Frustrating spins 1/2 and 1 on a 7-site fragment of the triangular lattice

Sites 1, 2, 4, 5 have spin s = 1/2; sites 3, 6, 7 have spin s = 1. H = Σ J Sᵢ·Sⱼ over 7 bonds:
J = 1 on 1–3, 2–6, 3–4, 4–7, 5–6, 5–7
J = x on 4–5
As x rises from 0, bound the first point x* at which the ground state's total spin changes.

Bounds are rounded outwards (lower ones down, upper ones up), and the intercepts and slopes of the states' lines are rounded up.

Write H = A + xB. For x ≤ 0, Lieb–Mattis applies to the sublattices {1,2,4,5} and {3,6,7}, of spins 4×1/2 = 2 and 3×1 = 3, so S = 1. Let E be the lowest energy with S = 1, and F that of the other 5 sectors. Certified diagonalization (<0.1 s) gives, at x = 0:
S | multiplets | energy ≥ | slope ⟨B⟩ ≤
0 | 13 | −4.341 | 0.162
1 | 30 | −4.820 | 0.169
2 | 29 | −3.603 | 0.191
3 | 17 | −2.233 | 0.122
4 | 6 | 0.145 | 0.251
The one sector left out has energy ≥ 2.999.

Split B into solvable pieces:
  S₄·S₅ ≥ −(1/2)×(1/2 + 1) = −0.75
So B ≥ −0.75. By Weyl, F ≥ −4.341 − 0.75x while E's state at x = 0 gives E ≤ −4.819 + 0.169x, so x* ≥ 0.478/0.919 ≥ 0.520.

E and F are concave, so they lie above their chords and below their states' lines ⟨A⟩ + x⟨B⟩. The spin holds while one of E's lines is under F's chords, and has changed once one of F's lines is under E's chords.
x = 2: E ≥ −4.709 with line −4.42 − 0.143x, and F ≥ −4.285 (S = 0) with line −3.857 − 0.213x.
  [0, 2] is safe: at worst, where two of E's lines meet at 0.399/0.312, −4.602 < −4.306.

So S = 1 for every x up to 2, and x* is larger, if it exists. Classical spins start to cant near 1.00. Further diagonalization finds a ground state with S = 1 at x = 3, 5 and 10.